Zero-energy scattering off a soft barrier

(a) In three dimensions H = −∇² + V (ħ²/2m = 1), with V = 12 − 6r for r < 1 and V = 0 beyond. The regular zero-energy solution with ℓ = 0 has the radial part 1 − a/r outside. Enclose a.
(b) The regular zero-energy solution with ℓ = 1 has the radial part r(1 − a/r³) outside. The rest is as in (a).
(c) The regular zero-energy solution with ℓ = 2 has the radial part r²(1 − a/r⁵) outside. The rest is as in (a).

Bounds are rounded outwards (lower ones down, upper ones up). Gaps and percentages come from the rounded numbers as printed.

(a) Write that part as f. Then f + Kf = 1, where K takes each rⁿ in Vf to (n + 3 − rⁿ⁺²)/((n + 2)(n + 3)). K is positive for the product (f, g) = ∫Vfg r²dr, and a = (1, (1 + K)⁻¹1). The Born terms are mₖ = (1, Kᵏ1).

m₀ = (1, 1) = 4 − 3/2 = 5/2. As K ≥ 0, a ≤ 5/2 = 2.5.

K1 = 4 − 2r² + r³/2, so m₁ = (1, K1) = 16 − 6 − 24/5 + 3 − 3/7 = 272/35. Schwinger's a ≥ 2(1, g) − (g, (1 + K)g) with constant g gives a ≥ m₀²/(m₀ + m₁) = (5/2)²/(719/70) = 875/1438 > 0.60848.

m₂ = (K1, K1) = 64 − 24 − 192/5 + 24 + 24/7 − 6 + 5/3 − 3/20 = 10309/420. The same step on m₀ − a = (1, K(1 + K)⁻¹1) gives a ≤ m₀ − m₁²/(m₁ + m₂) = 5/2 − (272/35)²/(1939/60) < 0.63115.

K²1 = 131/10 − 8r² + 2r³ + 6r⁴/5 − 3r⁵/5 + r⁶/14, so m₃ = (K1, K²1) = 1048/5 − 393/5 − 3492/25 + 873/10 + 1623/70 − 156/5 + 572/105 + 99/35 − 564/385 + 9/35 − 3/182 = 11660293/150150. With g spanned by 1 and K1, the matrix of 1 + K is M = [[719/70, 1939/60], [1939/60, 1461501/14300]], and b = (m₀, m₁) gives a ≥ b·M⁻¹b = 875/1438 + (−28459/301980)²/(97342337/185070600) > 0.62536.

So 0.62536 ≤ a ≤ 0.63115, a gap of 0.93% of a itself. Numerically (uncertified) a ≈ 0.625509. On the same scale the lower bounds 0.60848 and 0.62536 miss it by 2.7% and 0.024%, and the upper bounds 2.50000 and 0.63115 by 300% and 0.90%. The partial sums of the Born series Σ(−1)ᵏmₖ are 2.50, −5.27, 19.3 and −58.4, and it diverges, since its terms have begun to grow.

(b) Write that part as rf. Then f + Kf = 1, where K takes each rⁿ in Vf to ((n + 5)/3 − rⁿ⁺²)/((n + 2)(n + 5)). K is positive for the product (f, g) = (1/3)∫Vfg r⁴dr, and a = (1, (1 + K)⁻¹1).

m₀ = (1, 1) = 4/5 − 1/3 = 7/15. As K ≥ 0, a ≤ 7/15 < 0.4667.

K1 = 4/3 − 6r²/5 + r³/3, so m₁ = (1, K1) = 16/15 − 4/9 − 24/35 + 7/15 − 2/27 = 311/945. Schwinger's a ≥ 2(1, g) − (g, (1 + K)g) with constant g gives a ≥ m₀²/(m₀ + m₁) = (7/15)²/(752/945) = 1029/3760 > 0.2736.

m₂ = (K1, K1) = 64/45 − 16/27 − 64/35 + 56/45 + 896/2025 − 76/125 + 92/495 − 1/54 = 385621/1559250. The same step on m₀ − a = (1, K(1 + K)⁻¹1) gives a ≤ m₀ − m₁²/(m₁ + m₂) = 7/15 − (311/945)²/(898771/1559250) < 0.2788.

So 0.2736 ≤ a ≤ 0.2788, a gap of 1.9% of a itself. Numerically (uncertified) a ≈ 0.27803. On the same scale the lower bound misses it by 1.6%, and the upper bounds 0.4667 and 0.2788 by 68% and 0.28%. The partial sums of the Born series Σ(−1)ᵏmₖ are 0.467, 0.138 and 0.385.

(c) Write that part as r²f. Then f + Kf = 1, where K takes each rⁿ in Vf to ((n + 7)/5 − rⁿ⁺²)/((n + 2)(n + 7)). K is positive for the product (f, g) = (1/5)∫Vfg r⁶dr, and a = (1, (1 + K)⁻¹1).

m₀ = (1, 1) = 12/35 − 3/20 = 27/140. As K ≥ 0, a ≤ 27/140 < 0.19286.

K1 = 4/5 − 6r²/7 + r³/4, so m₁ = (1, K1) = 48/175 − 3/25 − 8/35 + 57/350 − 3/110 = 118/1925. Schwinger's a ≥ 2(1, g) − (g, (1 + K)g) with constant g gives a ≥ m₀²/(m₀ + m₁) = (27/140)²/(1957/7700) = 8019/54796 > 0.14634.

m₂ = (K1, K1) = 192/875 − 12/125 − 64/175 + 228/875 + 1572/13475 − 39/245 + 93/1820 − 3/560 = 301361/14014000. The same step on m₀ − a = (1, K(1 + K)⁻¹1) gives a ≤ m₀ − m₁²/(m₁ + m₂) = 27/140 − (118/1925)²/(105491/1274000) < 0.14748.

So 0.14634 ≤ a ≤ 0.14748, a gap of 0.77% of a itself. Numerically (uncertified) a ≈ 0.147370. On the same scale the lower bound misses it by 0.70%, and the upper bounds 0.19286 and 0.14748 by 31% and 0.075%. The partial sums of the Born series Σ(−1)ᵏmₖ are 0.193, 0.132 and 0.153.